A moment bootstrap for the extended Hubbard model of polydendralene

An infinite chain of C2H2 units is modelled by one π orbital on each of the sites A, B (carbon). Each cell's bonds, with the far end's cell offset in brackets, are of two types:
  α: A–B, with t = 2.6
  β: A–A(1), with t = 2.2
Coordination numbers are 3 for A, and 1 for B.

  H = Σ_bonds [−t T_ij + V q_i q_j] + Σ_sites (U/2) q_i²,

with T_ij = Σ_σ (c†_iσ c_jσ + h.c.) and q_i = n_i − 1. Here V = 5 and U = 11. Energies are in eV. There is n = 1 electron per site, and e is the ground-state energy per site. Which families of operators raise the lower bound on e most?

Bounds on e are rounded outwards (lower ones down, upper ones up). Gaps and percentages come from the rounded bounds.

For any operators O_a, the matrix ⟨O_a† O_b⟩ is positive semidefinite. The expectation values (moments) of a ground state averaged over the symmetries of H, particle–hole included, obey this. So the least energy of all symmetric moments that do, and that have the given density, is a lower bound, which a sum of squares certifies. Sites are named by position, so B1 is site B of cell 1. The equations of motion
  [c↑(A1), H] = −2.2 [c↑(A0) + c↑(A2)] + 11(n↓(A1) − ½) c↑(A1) − 2.6 c↑(B1) + 5 [q(A0) + q(B1) + q(A2)] c↑(A1),
  [c↑(B0), H] = −2.6 c↑(A0) + 11(n↓(B0) − ½) c↑(B0) + 5 q(A0) c↑(B0)
suggest which O to try.

Positive density matrices on single bonds, kept throughout, give e ≥ −4.5566. At that optimum the amplitudes g = ⟨c†_i↑ c_j↑⟩ around site A have Σg² = 3 × 0.4993² ≈ 0.748, above Pauli's limit ⟨n↑⟩(1 − ⟨n↑⟩) = 0.500 × 0.500 ≈ 0.250. Operators are taken from windows: those of radius 0 to 3, counted in bonds, around the sites A0 A1 hold 2, 6, 10 and 14 sites. Taking as O every c_i and c†_i in the largest window gives −2.8970. That optimum has Σg² = 0.418² + 2 × 0.190² ≈ 0.247. The site is empty, spin up, spin down or doubly occupied with probabilities 0.113, 0.387, 0.387 and 0.113, for which Cauchy–Schwarz allows 0.387(√0.113 + √0.113)² ≈ 0.175, so no state has these moments. Adding b_iσ = (2n_i,−σ − 1)c_iσ gives −2.7805. With windows of radius 0, 1, 2 and 3 this bound is −4.5566, −2.7948, −2.7813 and −2.7805.

Upper bounds come from trial states. Uncorrelated sites, filled at random so as to minimize just the on-site terms, have energy 0. A Hartree–Fock state in a doubled cell (local spins up to 0.35, hardly any net spin) gives e ≤ −1.5117. Matrix-product states of bond dimension 16 and 40 give e ≤ −1.8316 and −1.8335. A gap is the distance from a lower bound to −1.8335, relative to the energy 1.8335 gained over the uncorrelated sites.

Each round now tries every remaining family and keeps the best. One-site operators fill the window of radius 3, and the others that of radius 2, which has 9 bonds. Here a pair i, j is a bond; a triple i, j, k is any three connected sites; l is two bonds from i; ñ_i = n_i − 1; S is the spin. Adjoints and all spin components are included. The 4-site ρ is the density matrix of the sites A0 B0 A1 B1. A ground state also has ⟨[H, O]⟩ = 0, which is tried for number-conserving O of low degree whose equation needs no new moments. Each entry is the rise of the rounded lower bound, in percent of the distance 0.9470 from −2.7805 to the upper bound, and 0 stands for anything under 0.05.
family | new moments at first | round 1 | round 2 | round 3 | round 4 | round 5 | round 6
{n_i, n_i², S_i, c†_i c_j} | 112 | 80.7 | kept | kept | kept | kept | kept
{c_i c_i, c_i c_j} | 39 | 0 | 1.8 | 0.4 | 0.2 | 0 | 0.1
ñ_i c_j | 58 | 73.4 | 1.2 | 5.3 | kept | kept | kept
S_i c_j | 74 | 20.9 | 2.0 | 4.2 | 4.0 | kept | kept
c†_i c_j c_j | 57 | 5.7 | 0 | 1.2 | 1.7 | 1.1 | 0.7
S_i S_j | 31 | 0 | 1.2 | 0 | 0.5 | 0 | 0
S_i b_j | 74 | 21.1 | 0 | 0.8 | 2.7 | 1.2 | 0.6
ñ_i b_j | 58 | 41.6 | 0 | 1.2 | 2.8 | 1.4 | kept
c†_i c_j c_k | 502 | 8.5 | 4.9 | kept | kept | kept | kept
c_i c_l | 44 | 0 | 0 | 0 | 0 | 0 | 0
S_i c_l | 141 | 0.2 | 0.4 | 1.5 | 2.2 | 0.5 | 0.5
4-site ρ | 264 | 51.2 | 4.5 | 3.8 | 3.0 | 1.3 | 0.6
⟨[H, O]⟩ = 0 | 0 | no equations | no equations | no equations | 0.6 | 0.2 | 0.1
Once c†_i c_j c_k is in, the gain from ñ_i c_j grows from 1.2% to 5.3%. Once c†_i c_j c_k is in, the gain from S_i c_j grows from 2.0% to 4.2%. Most of what ñ_i c_j offered in round 1 is also supplied by {n_i, n_i², S_i, c†_i c_j}. Most of what 4-site ρ offered in round 1 is also supplied by {n_i, n_i², S_i, c†_i c_j}.

In the ladder each row adds to those above it. The last columns are some uncertified means at one optimum. Sums and limits use their unrounded values.
added | moments | largest matrix | seconds for this solve alone | lower bound | gap | q_i² on A | q_i² on B | T_ij on α | T_ij on β | q_i q_j on β | Σg² | its Cauchy–Schwarz limit
bonds only | 14 | 4 | <0.1 | −4.5566 | 149% | 0.474 | 0.474 | 1.997 | 1.997 | −0.474 | 0.748 | 0.249
c_i | 23 | 14 | <0.1 | −2.8970 | 58% | 0.226 | 0.226 | 1.672 | 0.760 | −0.226 | 0.247 | 0.175
b_i | 43 | 28 | <0.1 | −2.7805 | 52% | 0.459 | 0.431 | 1.726 | 0.690 | −0.459 | 0.246 | 0.248
{n_i, n_i², S_i, c†_i c_j} | 155 | 47 | 0.2 | −2.0161 | 10% | 0.390 | 0.262 | 1.447 | 0.776 | −0.183 | 0.206 | 0.238
c†_i c_j c_k | 620 | 100 | 2 | −1.9695 | 7.4% | 0.386 | 0.258 | 1.432 | 0.723 | −0.185 | 0.194 | 0.237
ñ_i c_j | 776 | 118 | 3 | −1.9191 | 4.7% | 0.366 | 0.252 | 1.466 | 0.657 | −0.155 | 0.188 | 0.232
S_i c_j | 999 | 136 | 4 | −1.8808 | 2.6% | 0.364 | 0.270 | 1.526 | 0.599 | −0.140 | 0.190 | 0.231
ñ_i b_j | 1212 | 154 | 7 | −1.8676 | 1.9% | 0.353 | 0.272 | 1.549 | 0.590 | −0.122 | 0.193 | 0.228
c†_i c_j c_j | 1424 | 172 | 9 | −1.8611 | 1.5% | 0.349 | 0.270 | 1.555 | 0.581 | −0.115 | 0.193 | 0.227
A spin with three neighbours has Σ_j S_i·S_j ≥ −1.25. In the row 'b_i', site A holds a spin with probability 0.542, which allows −0.678, yet the sum is −0.746. The later rows respect this to 0.01 at that site.

From the bound −1.8611 after round 6, leaving out ñ_i c_j costs 0.0330; c_i costs 0.0291; S_i c_j costs 0.0227; c†_i c_j c_k costs 0.0188; b_i costs 0.0162; ñ_i b_j costs 0.0089; c†_i c_j c_j costs 0.0065; {n_i, n_i², S_i, c†_i c_j} costs 0.0011.

The gap 0.0276 of the best bound splits among the terms of H by the difference of their uncertified means:
term | coefficient per site | mean in the bound | in the best trial state | part of the gap
q_i² on A | 2.75 | 0.3488 | 0.3380 | −0.0297
q_i² on B | 2.75 | 0.2700 | 0.2741 | 0.0113
T_ij on α bonds | −1.3 | 1.5551 | 1.6076 | −0.0683
q_i q_j on α bonds | 2.5 | −0.2458 | −0.2486 | −0.0070
T_ij on β bonds | −1.1 | 0.5812 | 0.5274 | 0.0592
q_i q_j on β bonds | 2.5 | −0.1149 | −0.0901 | 0.0620
These approximate parts add up to 0.0275.

Result: −1.8611 ≤ e ≤ −1.8335 eV, a gap of 1.5%. The best mean-field energy found, −1.5117, is too high by 0.3218 to 0.3494.